Partition function of an Ising spin glass on the cube

Spins σ = ±1 on sites a to h have H = −ΣJσσ′ over 12 bonds.
J = 1: ae, bc, cd, cg, df, ef, eh, fg, gh
J = −1: ab, ad, bh
Bound ln Z at kT = 1.

Bounds are rounded outwards (lower ones down, upper ones up), and the gaps between them come from the printed numbers.

As a trial state, keep only the tree ab, bh, cd, cg, ef, eh, fg. Correlations multiply along it, with t = tanh(1) = 0.7616, so the other bonds' J⟨σσ⟩ are: ad via bhefgc, −t⁷; ae via bh, t³; bc via hefg, −t⁵; df via cg, t³; gh via fe, t³. Gibbs–Bogoliubov adds (3t³ − t⁵ − t⁷)/T to 8 ln 2 + 7 ln cosh(1), so ln Z ≥ 9.502. Retuning the tree's correlations gives 9.680, with fg moving most, to 0.93.

If a random tree contains each bond with probability ρ, then H is the mean of tree models with couplings J/ρ, and convexity bounds ln Z from above. With the two trees
ad, bh, cd, cg, df, eh, gh
ab, ae, bc, cd, ef, eh, fg
equally likely, ln Z ≤ 8 ln 2 + 5 ln cosh(2) + 2 ln cosh(1) ≤ 13.038. Over all 384 spanning trees, ρ is the effective resistance: 7/12 on every bond. That gives 12.917.

Any n sites can hold Σρ ≤ n − 1, and within that limit the best ρ evens out |J|/ρ. The densest part is the whole graph, with Σ|J| = 12 for seven tree bonds. So ln Z ≤ 8 ln 2 + 7 ln cosh(12/7) ≤ 12.917, whatever the signs.

Splitting Z by the relative signs of some spins merges them into one, which feels the sum of their fields. Each line bounds one branch's ln Z with its own best ρ, after any constant ΣJσσ′/T among the merged spins.
a = f: field −b + 2e + g; 7 ln 2 + ln cosh(2) + 4 ln cosh(7/4) + ln cosh(1) ≤ 10.9573
a = −f: field −b − 2d − g; 7 ln 2 + ln cosh(2) + 4 ln cosh(7/4) + ln cosh(1) ≤ 10.9573
a = f = c: field d + 2e + 2g; 6 ln 2 + 3 ln cosh(2) + 2 ln cosh(1) ≤ 9.0015
a = f = −c: field −2b − d + 2e; 6 ln 2 + 3 ln cosh(2) + 2 ln cosh(1) ≤ 9.0015
a = −f = c: field −d; 6 ln 2 + 4 ln cosh(1) ≤ 5.8941
a = −f = −c: field −2b − 3d − 2g; 6 ln 2 + ln cosh(3) + 3 ln cosh(2) + ln cosh(1) ≤ 10.8771
a = f = c = h: field −b + d + 3e + 3g; 5 ln 2 + 2 ln cosh(3) + 2 ln cosh(1) ≤ 8.952
a = f = c = −h: field b + d + e + g; 5 ln 2 + 4 ln cosh(1) ≤ 5.201
a = f = −c = h: field −3b − d + 3e + g; 5 ln 2 + 2 ln cosh(3) + 2 ln cosh(1) ≤ 8.952
a = f = −c = −h: field −b − d + e − g; 5 ln 2 + 4 ln cosh(1) ≤ 5.201
a = −f = c = h: field −b − d + e + g; 5 ln 2 + 4 ln cosh(1) ≤ 5.201
a = −f = c = −h: field b − d − e − g; 5 ln 2 + 4 ln cosh(1) ≤ 5.201
a = −f = −c = h: field −3b − 3d + e − g; 5 ln 2 + 2 ln cosh(3) + 2 ln cosh(1) ≤ 8.952
a = −f = −c = −h: field −b − 3d − e − 3g; 5 ln 2 + 2 ln cosh(3) + 2 ln cosh(1) ≤ 8.952
The table sums Z over the branches, giving each its own retuned tree for the lower bound. The spins are picked greedily for the upper bound, in an untimed search. Gaps are relative to ln Z − 8 ln 2, which by enumeration is 4.816.
spins merged | ln Z ≥ | ln Z ≤ | gap | time
af | 10.249 | 11.651 | 29% | 0.06 s
afc | 10.315 | 11.150 | 17% | 0.07 s
afch | 10.361 | 10.362 | 0.021% | 0.02 s

Of six rings of 4 bonds, adfe and bcgh are frustrated. Enumeration gives the levels −8 (×8), −6 (×16), −4 (×16), −2 (×48), … and ln Z = 10.361. Bethe's choice ρ = 1 gives 10.751, which the bounds already show to be too high. At other temperatures, without branching, ln Z is bounded as follows.
T | tree ≥ | exact | reweighted ≤
4 | 5.77 | 5.92 | 6.17
2 | 6.57 | 7.01 | 7.86
1/2 | 17.40 | 18.12 | 24.71
1/4 | 33.38 | 34.08 | 48.70